The spinless Salpeter equation for two massless quarks in a Song–Lin-type potential

In the continuum in three dimensions (ħ = c = 1, r in GeV⁻¹), H = 2|p| + V(r), with V = −0.6/√r + 0.5√r. Bound the lowest level E for ℓ = 0, 1 and 3. Gaps are relative to the kinetic energy.

Bounds are rounded outwards (lower ones down, upper ones up). Gaps and other percentages come from the printed numbers.

Two local substitutes for the root give lower bounds. One is Herbst's inequality, which in the sector ℓ is |p| ≥ C/r with C = 2Γ(ℓ/2 + 1)²/Γ(ℓ/2 + ½)². The other uses that the square root is operator monotone: for any φ(r), p² ≥ M = φ′ + (2ℓ + 2)φ/r − φ², so H ≥ V + 2√M if M ≥ 0. From above, the root lies below each tangent (p² + μ²)/(2μ), which gives a Schrödinger operator, and Ritz's method can take it exactly in momentum space. All bounds are proved in interval arithmetic. Brackets show the gap to the best bound on the other side.

For ℓ = 0, where the kinetic energy is about 0.648 (uncertified):
- With C = 2/π, V + 2C/r ≥ 0.9158, with its minimum at r ≈ 2.2, so E ≥ 0.915 (52%).
- φ = 0.99/(2 + r) gives M = 1.98/(r(2 + r)) − 1.9701/(2 + r)² and E ≥ 0.972 (43%), tightest at r ≈ 2.5.
- φ = 0.99/(2 + r) − 0.4e^(−r) gives M = 1.98/(r(2 + r)) − 1.9701/(2 + r)² − 0.8e^(−r)/r + 0.4e^(−r) + 0.792e^(−r)/(2 + r) − 0.16e^(−2r) and E ≥ 1.037 (33%), tightest at r ≈ 2.8.
- The best φ solves a Klein–Gordon problem: a validated node count shows p² ≥ max(1.128 − V, 0)²/4, so E ≥ 1.128 (19%).
- The tangent μ = 0.33 adds 0.33 to the level of p²/0.33 + V, at most 0.9996, so E ≤ 1.330 (31%).
- The radial function e^(−0.38r) has ⟨V⟩ = 1191√19 √π/15200 ≈ 0.6054 and ⟨p²⟩ = 0.1444, so Jensen's inequality would put its kinetic term below 0.7600. Its momentum density, ∝ p²/(p² + 0.1444)⁴, gives about 0.6451, so E ≤ 1.251 (19%).
- Polynomials of 4, 6 and 8 terms times e^(−0.4r) give E ≤ 1.24976, 1.24973 and 1.24973 (1.1 s).
So 1.128 ≤ E ≤ 1.24973, a gap of 19%. The last Ritz step gained under 0.1% of that.

For ℓ = 1, where the kinetic energy is about 0.735 (uncertified):
- With C = π/2, V + 2C/r ≥ 1.4755, with its minimum at r ≈ 4.6, so E ≥ 1.475 (28%).
- φ = 2.9/(5 + r) gives M = 11.6/(r(5 + r)) − 11.31/(5 + r)² and E ≥ 1.539 (19%), tightest at r ≈ 4.9.
- φ = 0.5/(5 + r) + 2.49r/(25 + r²) gives M = 2/(r(5 + r)) + 12.45/(25 + r²) − 0.75/(5 + r)² − 2.49r/((5 + r)(25 + r²)) − 11.1801r²/(25 + r²)² and E ≥ 1.605 (10%), tightest at r ≈ 5.9.
- The best φ gives E ≥ 1.651 (4.2%).
- The tangent μ = 0.37 adds 0.37 to the level of p²/0.37 + V, at most 1.3660, so E ≤ 1.736 (12%).
- The radial function r e^(−0.41r) has ⟨V⟩ ≈ 0.9409 and ⟨p²⟩ = 0.1681, so Jensen's inequality would put its kinetic term below 0.8200. Its momentum density, ∝ p⁴/(p² + 0.1681)⁶, gives about 0.7424, so E ≤ 1.684 (4.5%).
- Polynomials of 4, 6 and 8 terms times r e^(−0.4r) give E ≤ 1.68218, 1.68210 and 1.68210 (1.1 s).
So 1.651 ≤ E ≤ 1.68210, a gap of 4.2%. The last Ritz step gained under 0.1% of that.

For ℓ = 3, where the kinetic energy is about 0.870 (uncertified):
- With C = 9π/8, V + 2C/r ≥ 2.0835, with its minimum at r ≈ 8.5, so E ≥ 2.083 (15%).
- φ = 6/(5 + r) gives M = 48/(r(5 + r)) − 42/(5 + r)² and E ≥ 2.116 (11%), tightest at r ≈ 9.1.
- φ = 6.7/(5 + r) − 0.8r e^(−0.5r) gives M = 53.6/(r(5 + r)) − 7.2e^(−0.5r) + 0.4r e^(−0.5r) − 51.59/(5 + r)² + 10.72r e^(−0.5r)/(5 + r) − 0.64r²e^(−r) and E ≥ 2.169 (4.8%), tightest at r ≈ 10.
- The best φ gives E ≥ 2.2033 (0.89%).
- The tangent μ = 0.44 adds 0.44 to the level of p²/0.44 + V, at most 1.80622, so E ≤ 2.2463 (4.9%).
- The radial function r³ e^(−0.46r) has ⟨V⟩ ≈ 1.34198 and ⟨p²⟩ = 0.2116, so Jensen's inequality would put its kinetic term below 0.92000. Its momentum density, ∝ p⁸/(p² + 0.2116)¹⁰, gives about 0.87038, so E ≤ 2.2124 (1.0%).
- Polynomials of 4, 6 and 8 terms times r³ e^(−0.5r) give E ≤ 2.211064, 2.211060 and 2.211058 (1.2 s).
So 2.2033 ≤ E ≤ 2.211058, a gap of 0.89%. The last Ritz step gained under 0.1% of that.

The step from ℓ = 0 to ℓ = 1 is therefore between 0.40 and 0.56 GeV.